From density inequalities to an energy bound: Kr¹⁵⁺

Kr¹⁵⁺ (scandium-like krypton) has 21 electrons and a fixed nucleus, with H = Σᵢ(−½∇ᵢ² − 36/rᵢ) + W (continuum, nonrelativistic, atomic units), where W sums 1/rᵢⱼ over 210 pairs. A state with density ρ has kinetic energy T ≥ K∫ρ^(5/3) with K = 2.235 (Lieb–Thirring, with Frank, Hundertmark, Jex and Nam's constant), and ⟨W⟩ ≥ D(ρ) − C∫ρ^(4/3) with C = 1.68 (Lieb–Oxford), where D is the Hartree energy. Use them to bound Kr¹⁵⁺'s lowest energy E.

Bounds are rounded outwards (lower ones down, upper ones up). Gaps and percentages come from the printed numbers.

The Hartree–Fock determinant [Ar] 3d³ ⁴F gives E ≤ −2642. It has T = 2643 against K∫ρ^(5/3) = 1918, and a repulsion 79 below its Hartree energy against the allowance C∫ρ^(4/3) = 167 (ρ spherically averaged). So Lieb–Thirring gives away 725, or 27% of T, and Lieb–Oxford 88.

Without W, Lieb–Thirring gives E ≥ −1.471 × 36² × 21^(1/3) ≥ −5260, where the exact shells give −36²(2/2 + 8/8 + 11/18) ≥ −3384. To keep W, use D(ρ) ≥ ∫Vρ − D(σ), which drops D(ρ − σ) ≥ 0. Here σ is a sum of Gaussians of charges q and radii a, with the potential V = Σq erf(r/a)/r. Then E ≥ 21μ − D(σ) + ∫min[Kρ^(5/3) − Cρ^(4/3) − (36/r − V + μ)ρ], minimized over ρ at each point. With (q, a) = (0.28, 0.0064), (1.7, 0.031), (5.8, 0.096), (13.1, 0.26) and μ = −24, E ≥ −4354. That is still 970 below the bare shells.

Instead, apply Lieb–Thirring only to a share ε of T, just to tame the concave term, and keep the rest exact. As f(ρ) = εKρ^(5/3) − Cρ^(4/3) ≥ −C²ρ/(4εK), that costs about εT + 21C²/(4εK) = 2643ε + 6.63/ε, which suggests ε ≈ 0.050. The full bound is best at ε = 0.048, which leaves 21 electrons in h = −0.476∇² − 36/r + V − C²/(0.192K), a shift of about 6.58. Then (q, a) = (1.3, 0.025), (6.7, 0.11), (13, 0.39) gives D(σ) ≤ 741.12 (the unrounded sum of self-energies near 27.0, 163, 173 and cross terms near 87.1, 48.8, 243) and, per electron, the lower bounds 1s² −549.66, 2s² −91.04, 2p⁶ −84.19, 3s² −30.64, 3p⁶ −28.33, 3d³ −24.46, so E ≥ −2091.18 − 741.12 ≥ −2833.

A better line under f is a tangent to its convex envelope g, taken at the local value of σ: f(ρ) ≥ g(σ) + g′(σ)(ρ − σ). For ε = 0.066, g = f above ρ = (C/(2εK))³ = 185, where the determinant has about 6.1 electrons. Now h = −0.467∇² − 36/r + V + g′(σ), with (q, a) = (0.2, 0.013), (1.2, 0.03), (6.6, 0.11), (13.1, 0.39). The tables give its terms at a few radii (adding V's parts as rounded), and then its filled levels beside the unscreened ones.

r | σ | V | g′(σ)
0.02 | 7550 | 10 + 39 + 67 + 38 = 154 | 50.7
0.05 | 1260 | 4 + 24 + 63 + 38 = 129 | 4.49
0.1 | 427 | 2 + 12 + 53 + 37 = 104 | −2.93
0.2 | 63.1 | 1.0 + 6.0 + 32.7 + 34.8 = 74.5 | −4.78
0.5 | 7.67 | 0.4 + 2.4 + 13.2 + 24.4 = 40.4 | −4.78
1 | 0.0553 | 0.2 + 1.2 + 6.6 + 13.1 = 21.1 | −4.78

subshell | electrons | −36²/(1.868n²) | determinant's orbital energy | level ≥
1s | 2 | −694 | −538 | −527.72
2s | 2 | −173 | −88.0 | −88.68
2p | 6 | −173 | −81.1 | −82.89
3s | 2 | −77.1 | −26.2 | −28.84
3p | 6 | −77.1 | −23.6 | −26.73
3d | 3 | −77.1 | −20.0 | −23.05

With D(σ) ≤ 747.70 (the unrounded sum of self-energies near 1.23, 19.1, 158, 176 and cross terms near 8.28, 13.4, 7.58, 78.4, 45.3, 241) and ∫[σg′(σ) − g(σ)] ≤ 40.47, E ≥ −2017.35 − 747.70 − 40.47 ≥ −2806. Other shares, with σ refitted, give:

ε | constant shift: E ≥ | tangent: E ≥ | gain
0.02 | −2949 | −2949 | none
0.03 | −2866 | −2861 | 5
0.1 | −2917 | −2818 | 99
0.3 | −3687 | −2984 | 703

Evaluating each step in the determinant splits the gap (uncertified):

step | constant, ε = 0.048 | tangent, ε = 0.066
Lieb–Oxford | 88.0 | 88.0
Lieb–Thirring on εT | 34.8 | 47.9
replacing f by a line | 63.2 | 24.2
D(ρ − σ) | 0.2 | 0.3
the rest (orbital relaxation, mesh and rounding) | 4.8 | 3.6

The pointwise, constant and tangent bounds miss the determinant by 65%, 7.2% and 6.2% of its energy. In the last, Lieb–Oxford causes 54% of the gap. The bound −2806 closes 78% of the bare shells' gap. Onsager's smearing, which needs no share of T, gives the best bound, E ≥ −2713. The pointwise, constant and tangent bounds took 0.9, 1 and 6 seconds, but the constant one started from the σ of Onsager's bound, which took 3.